The spin of three strongly repelling electrons on a seven-site cluster with 14 bonds

The seven sites have one orbital each, and the 14 bonds are 1–2–…–7, 1–3, 1–4, 1–5, 2–4, 2–5, 3–5, 4–6 and 5–7. The Hamiltonian is H = −Σ tᵢⱼhᵢⱼ + U Σ nᵢ↑nᵢ↓, where hᵢⱼ = Σσ (c†ᵢσ cⱼσ + h.c.) hops along a bond. The hopping tᵢⱼ is −0.3 on 4–6, and −1 on the other bonds.

This finite Hubbard model holds three electrons, and E(S) is its lowest energy with total spin S. Which spin does the ground state have at large U, and from which U on can that be proved?

Each U that suffices for the proof is rounded up, as are bounds marked ≤, and any U up to which a trial state wins is rounded down. Ratios and percentages come from the printed numbers.

The one-electron levels are −1.604331, −1.189517, −1 (twice), −0.812222, 1.421469 and 4.184602. The fully polarized state fills the lowest three, for an energy of −3.7938 at any U. Let T be the hopping, P project on states with no doubly occupied site, and Q = 1 − P. At U = ∞ only PTP is left.

S | multiplets in P | in Q | lowest of T | lowest of PTP
1/2 | 70 | 42 | −4.3982 | −3.7109
3/2 | 35 | 0 | −3.7938 | −3.7938

The quartet wins at U = ∞, and since that state feels no repulsion, its energy E* ≈ −3.7938 is an upper bound at every U. For another spin, let γ be the height of PTP above E*, and κ the depth of T below E*, so that Q(H − E*)Q ≥ U − κ. With B = QTP, the Schur complement shows that this spin lies above E* once U > κ + ‖B(PTP − E*)⁻¹B†‖, and more crudely once U > κ + ‖B‖²/γ. For S = 1/2 the crude value is about 0.6044 + 18.95/0.0829. Keeping all of QHQ gives the exact U at which the spin passes E*. Each value is rounded up and verified (0.03 s in all), and covers every larger U.

S | κ | γ | ‖B‖² | U that suffices: crude | with the resolvent | with all of QHQ
1/2 | 0.6044 | 0.0829 | 18.95 | 230 | 5.15 | 1.57

So the ground state is a quartet for every U ≥ 1.57. The crude test asks for 146 times that, and the resolvent for 3.3 times. Trial states show where full polarization fails. Moving the top electron to the lowest orbital with its spin reversed gains 0.6043, and costs U times the double occupancy Σ⟨nᵢ↑⟩⟨nᵢ↓⟩ = 3×0.075×0.044 + 0.404×0.004 + 0.676×0.670 + 0.348×0.087 + 0.348×0.107 ≈ 0.532. A Gutzwiller factor g on the doubly occupied amplitudes trades one for the other.

g | ⟨T⟩ − E* ≤ | double occupancy ≤ | beats E* for U <
1 | −0.6043 | 0.53204 | 1.13
0.7 | −0.4214 | 0.35778 | 1.17
0.5 | 0.0117 | 0.22133 | never

The best state with one reversed spin beats E* up to U = 1.56. The threshold for full polarization therefore lies between 1.56 and 1.57. The table's best Gutzwiller state gets to 75% of the latter. Uncertified values of E(S) − E*, for the spins that depend on U, are:

U | S = 1/2
0.5 | −0.357
1 | −0.152
2 | 0.055
5 | 0.071
10 | 0.077

Other electron numbers N < 7 go the same way.

N | E* | other S | κ | γ | ‖B‖² | U with the resolvent | with all of QHQ
2 | −2.7938 (S = 1) | 0 | 0.4149 | 0.1436 | 17.45 | 4.37 | 1.16
4 | −4.7938 (S = 2) | 0 | 0.7939 | 0.2842 | 24.73 | 5.3 | 1.36
4 | the same | 1 | 0.6044 | 0.1841 | 18.69 | 5.51 | 1.51
5 | −5.6061 (S = 5/2) | 1/2 | 0.9816 | 0.5931 | 24.38 | 6.16 | 1.57
5 | the same | 3/2 | 0.7921 | 0.2068 | 18.30 | 6.12 | 2.13
6 | −4.1846 (S = 3) | 0 | 3.4031 | 0.8805 | 25.56 | 16.4 | 10.9
6 | the same | 1 | 3.4031 | 0.0474 | 22.17 | 118 | 113
6 | the same | 2 | 3.0258 | 0.0223 | 16.77 | 158 | 154